Two unequal rooms joined by one door

The hard box 0 < x < 13, 0 < y < 8 has a thin hard wall at x = 7, open for 0 < y < 5. Bound the lowest levels of the continuum −∇².

Bounds, including those on the lowest level's shift, are rounded outwards (lower ones down, upper ones up). Gaps, percentages and the shift come from the printed numbers.

Without the wall, the first levels are 233π²/10816 = 0.2126 and 425π²/10816 = 0.3878. With the door shut, the first is 113π²/3136 = 0.35563. At energy E, the mode sin qy with q = mπ/8 has κ = √(q² − E), and with unit value at the wall and zero at both ends, its slope drops there by D = κ(coth 7κ + coth 6κ).

Weinstein's method lowers the levels by relaxing ψ = 0 on the wall to the single condition ∫gψ dy = 0. Take g = 6 on (5, 5.25) and 1 on (5.25, 8), so that G = ∫g sin qy dy = [6 cos(5q) − 5 cos(21q/4) − cos(8q)]/q. At E = 0.276:

m | κ | D | G | G²/D ≤
1 | 0.34898i | −0.6166 | 2.7015 | −11.83
2 | 0.5838 | 1.169 | −3.138 | 8.43
3 | 1.0545 | 2.109 | 1.330 | 0.84
4 | 1.4803 | 2.961 | 0.581 | 0.12
5 | 1.892 | 3.784 | −0.698 | 0.13
6 | 2.297 | 4.594 | −0.705 | 0.11
7 | 2.698 | 5.396 | 1.727 | 0.56
8 | 3.0974 | 6.195 | −1.103 | 0.20
9 | 3.495 | 6.990 | −0.421 | 0.03
10 | 3.8917 | 7.783 | 1.074 | 0.15

The later terms add at most 1.16, for a total of at most −0.1. A negative total means that the constraint removes the one level below E, so λ₁ ≥ 0.276. From above, let ψ solve −∇²ψ = Eψ in each room. Across the door it is piecewise linear, with 0 at the ends and 3 at 2.5 and 2 at 4.5. Its transform is F = [17/10 sin(5q/2) + 7/2 sin(9q/2) − 4 sin(5q)]/q². At E = 0.285:

m | κ | D | F | F²D ≤
1 | 0.36165i | −0.7643 | 7.462 | −42.55
2 | 0.57606 | 1.1536 | 4.9601 | 28.39
3 | 1.050 | 2.100 | −0.755 | 1.20
4 | 1.4773 | 2.955 | −1.105 | 3.61
5 | 1.8895 | 3.779 | 0.469 | 0.84
6 | 2.295 | 4.590 | −0.190 | 0.17
7 | 2.6966 | 5.393 | −0.454 | 1.12
8 | 3.096 | 6.192 | 0.527 | 1.72
9 | 3.4937 | 6.987 | 0.317 | 0.71
10 | 3.8905 | 7.781 | −0.435 | 1.48

The later terms add at most 2.87, for a total of at most −0.44. This has the sign of ∫|∇ψ|² − Eψ², so λ₁ ≤ 0.285. With several functions of each kind the sums become matrices, whose negative eigenvalues count the levels. The first row below starts afresh, with a constant g on each piece of wall and a single hat function in each door, and later rows subdivide these, most finely near the wall's tips.

functions g, ψ | λ₁ | λ₂ | λ₃ | λ₄ | λ₁'s gap/shift | time
1, 1 | 0.263 to 0.299 | 0.3911 to 0.3958 | 0.678 to 0.694 | 0.814 to 0.837 | 48% | 0.1 s
4, 3 | 0.2790 to 0.2837 | 0.3928 to 0.3935 | 0.6834 to 0.6908 | 0.8268 to 0.8296 | 6.3% | 0.1 s
8, 7 | 0.28004 to 0.28094 | 0.3929 to 0.3931 | 0.6838 to 0.6849 | 0.8274 to 0.8280 | 1.2% | 0.2 s
16, 15 | 0.280346 to 0.280446 | 0.3929 to 0.3931 | 0.6839 to 0.6841 | 0.8276 to 0.8278 | 0.13% | 0.3 s

The shift of λ₁ from the shut room is 0.07518 to 0.07529, and the table divides by the first. That is 53% of what removing the wall would give, with 63% of it open.